Temple and Schur bounds for Fe₄ as a cubane

All 4 sites are Fe³⁺ (s = 5/2). H = Σ J Sᵢ·Sⱼ over 6 bonds (model values, cm⁻¹):
J = 50 on 1–2, 1–3, 1–4, 3–4
J = 45 on 2–4
J = 11 on 2–3
Bound E(S), the lowest energy of total spin S, and find the ground state's spin.

Bounds are rounded outwards (lower ones down, upper ones up), and the squared elements w and the terms of Schur's sum are rounded up. Errors and differences come from the printed numbers.

With S(…) summing spins, H is H₀ = 11 S₂·S₃ + 50 S₁·S(2,3) + 50 S(1,2,3)·S₄ plus V = −5 S₂·S₄. If S(2,3) and S(1,2,3) have spins a and b, H₀ has Kambe's levels ε = −19.5 a(a+1) + 25 S(S+1) − 533.75. Also −5 S₂·S₄ ≥ −5×(5/2)×(5/2) = −31.25.

By Weyl, a sector's nth level is at least its nth ε − 31.25; ρ is this bound for n = 2. Its first Kambe state has ⟨H⟩ = η ≥ E, where each bond of V adds J × projection factors × the dot product of the groups it joins. V's squared elements w to other states follow from 6j symbols, and only nonzero ones are listed. Temple gives E ≥ η − Σw/(ρ − η) if η < ρ. The Schur complement gives E ≥ L if L < ρ and Σ w/(ε − 31.25 − L) ≤ η − L.

S = 0, 6 multiplets: (a, b) = (5, 5/2) at ε = −1118.75, (4, 5/2) at −923.75, (3, 5/2) at −767.75, (2, 5/2) at −650.75, …
  η = −1118.75 − 5×(6/7)×(−35/4) = −1081.25, and ρ = −955.
  To (4, 5/2) at −923.75: w = 5²×275/144 < 47.7431
  Temple: E ≥ −1081.25 − 47.7431/126.25 ≥ −1081.629.
  Schur: L = −1081.628 works, as 47.7431/126.628 ≤ 0.377035 ≤ 0.378.

S = 1, 15 multiplets: (a, b) = (5, 5/2) at ε = −1068.75, (5, 7/2) at −1068.75, (4, 3/2) at −873.75, (4, 5/2) at −873.75, …
  η = −1068.75 − 5×(6/7)×(−31/4) = −28995/28, between −1035.5358 and −1035.5357. The lowest ε is degenerate, so Weyl's E ≥ −1100 stands.

Diagonalization certifies −1081.51193 ≤ E(0) ≤ −1081.51192. Errors from that upper end, relative to η − E ≈ −1081.25 + 1081.51192 = 0.26192, with Schur and Ritz keeping the lowest Kambe states exactly:
  Weyl: ≥ −1150 (26148%)
  Temple: ≥ −1081.629 (45%)
  1 state: ≥ −1081.628 (44%), ≤ −1081.25 (100%)
  2 states: ≥ −1081.51204 (0.046%), ≤ −1081.51123 (0.26%)
  3 states: ≥ −1081.51193 (<0.01%), ≤ −1081.51192 (<0.01%)
With the true second level, about −899.577, in place of ρ, Temple's formula would give −1081.25 − 47.7431/181.673 ≈ −1081.51280, an error of 0.34%.

For other spins Weyl gives E(2) ≥ −1000 from (5, 5/2), E(3) ≥ −850 from (5, 5/2), E(4) ≥ −650 from (5, 5/2), and no less for the rest. That leaves S = 0 and 1 open. With every sector diagonalized, E(0) ≤ −1081.51192 and any other spin has E ≥ −1040.5486, so 0 is lowest, by at least 40.96332 cm⁻¹.